Bounds from concavity in the spinless t–V model on a chain with four-rings and four sites per cell at n = 1/2

Spinless fermions move on an infinite one-dimensional lattice with sites A, B, C and D in each cell. Each cell's bonds, with the far end's cell offset in brackets, are of five types:
  α: A–B, C–D
  β: A–C
  γ: B–D
  δ: A–B(1), D–C(1)
  ζ: B–D(1)
Coordination numbers are 3 for A and C, and 4 for B and D.

  H = Σ_bonds [−t T_ij + V q_i q_j],

with T_ij = c†_i c_j + h.c. and q_i = n_i − ½. Here t = 1 and V = 1.5. There are n = 1/2 fermions per site, or 2 per cell, and e is the ground-state energy per site. What do energy bounds at other values of V prove about w = ⟨∂H/∂V⟩ per site, in any ground state at V = 1.5?

Bounds on e and w are rounded outwards (lower ones down, upper ones up). Gaps come from the printed numbers.

Here w = 0.5⟨q_i q_j on α bonds⟩ + 0.25⟨q_i q_j on β bonds⟩ + 0.25⟨q_i q_j on γ bonds⟩ + 0.5⟨q_i q_j on δ bonds⟩ + 0.25⟨q_i q_j on ζ bonds⟩, averaged over equivalent terms. The ground state at V = 1.5 is a trial state at any other V, so e(V) ≤ e(1.5) + (V − 1.5)w. A lower bound at a larger V therefore limits w from below, and one at a smaller V from above.

Lower bounds come from Anderson's argument. In a symmetry-averaged state equivalent terms have equal means, so one cell of H has the same mean as any cluster operator h with the same total coefficient for each type of term. That mean is at least the lowest level of h over all particle numbers. The equivalent sites are A ~ C and B ~ D. The coefficients are optimized on the sites A0 A1 B1 C1 D1 D2, and then on A0 B0 C0 D0 A1 B1 C1 D1 A2 B2 C2 D2 C3, in 4 s a point. Sites are named by position, so B1 is site B of cell 1. Upper bounds are from matrix-product states of bond dimension up to 56. The gap between the two is given relative to the energy that the upper bound gains over uncorrelated sites, filled at random. These have energy 0.

At V = 1.5, with sites numbered from 1 as listed, the coefficients on six sites round to
  h = −1.43 T_23 − 0.57 T_45 − T_24 − T_35 − 2 T_13 − T_36 + 2.9 q_2 q_3 + 0.1 q_4 q_5 + 1.5 q_2 q_4 + 1.5 q_3 q_5 + 3 q_1 q_3 + 1.5 q_3 q_6.
With 0, 1, 2, … fermions the lowest levels are about 2.62, −3.59, −5.001, −4.84, −5.001, −3.59, 2.62. The proved minimum gives e ≥ −5.0013/4 ≥ −1.251.

At V = 3, the coefficients on six sites round to
  h = −1.41 T_23 − 0.59 T_45 − T_24 − T_35 − 2 T_13 − T_36 + 6.97 q_2 q_3 − 0.97 q_4 q_5 + 3 q_2 q_4 + 3 q_3 q_5 + 6 q_1 q_3 + 3 q_3 q_6.
The levels are about 5.25, −5.34, −6.759, −6.23, −6.759, −5.34, 5.25. The proved minimum gives e ≥ −6.7592/4 ≥ −1.690.

The table's other lower bounds, including all those on 13 sites, come from separate certificates that are not shown. Unless stated otherwise, what follows uses the better lower bound in each row.
V | lower bound, 6 sites | lower bound, 13 sites | upper bound | gap
0 | −0.953 | −0.827 | – | –
0.375 | −1.014 | −0.869 | – | –
0.75 | −1.084 | −0.920 | −0.885 | 4.0%
1.125 | −1.163 | −0.984 | – | –
1.5 | −1.251 | −1.063 | −1.030 | 3.2%
2.25 | −1.455 | −1.273 | – | –
3 | −1.690 | −1.533 | −1.526 | 0.46%
4.5 | −2.229 | −2.119 | – | –
6 | −2.819 | −2.739 | – | –

The chords from V = 1.5 are:
  to 0: w ≤ (−1.030 + 0.827)/1.5 ≤ −0.135
  to 0.375: w ≤ (−1.030 + 0.869)/1.125 ≤ −0.143
  to 0.75: w ≤ (−1.030 + 0.920)/0.75 ≤ −0.146
  to 1.125: w ≤ (−1.030 + 0.984)/0.375 ≤ −0.122
  to 2.25: w ≥ (−1.273 + 1.030)/0.75 ≥ −0.324
  to 3: w ≥ (−1.533 + 1.030)/1.5 ≥ −0.336
  to 4.5: w ≥ (−2.119 + 1.030)/3 ≥ −0.363
  to 6: w ≥ (−2.739 + 1.030)/4.5 ≥ −0.380
So −0.324 ≤ w ≤ −0.146, from V = 2.25 and 0.75. The trial state has −0.258 (uncertified). With six sites the range is −0.398 to −0.051. The short chord to 1.125 is not the best, and over so small a step the gap 0.033 amounts to 0.088 in w.

At V = 0.75 the best chords go to 1.5 and 0: w ≥ (−1.063 + 0.885)/0.75 ≥ −0.238 and w ≤ (−0.885 + 0.827)/0.75 ≤ −0.077, against −0.140 in the trial state.
At V = 3 the best chords go to 4.5 and 2.25: w ≥ (−2.119 + 1.526)/1.5 ≥ −0.396 and w ≤ (−1.526 + 1.273)/0.75 ≤ −0.337, against −0.375 in the trial state.
Thus w falls by at least 0.099 from V = 0.75 to 3. Concavity also fills in the table: e(1.875) is at least the average of −1.063 and −1.273, so at least −1.168, and at most −1.030 + 0.375 × (−0.146) ≤ −1.084.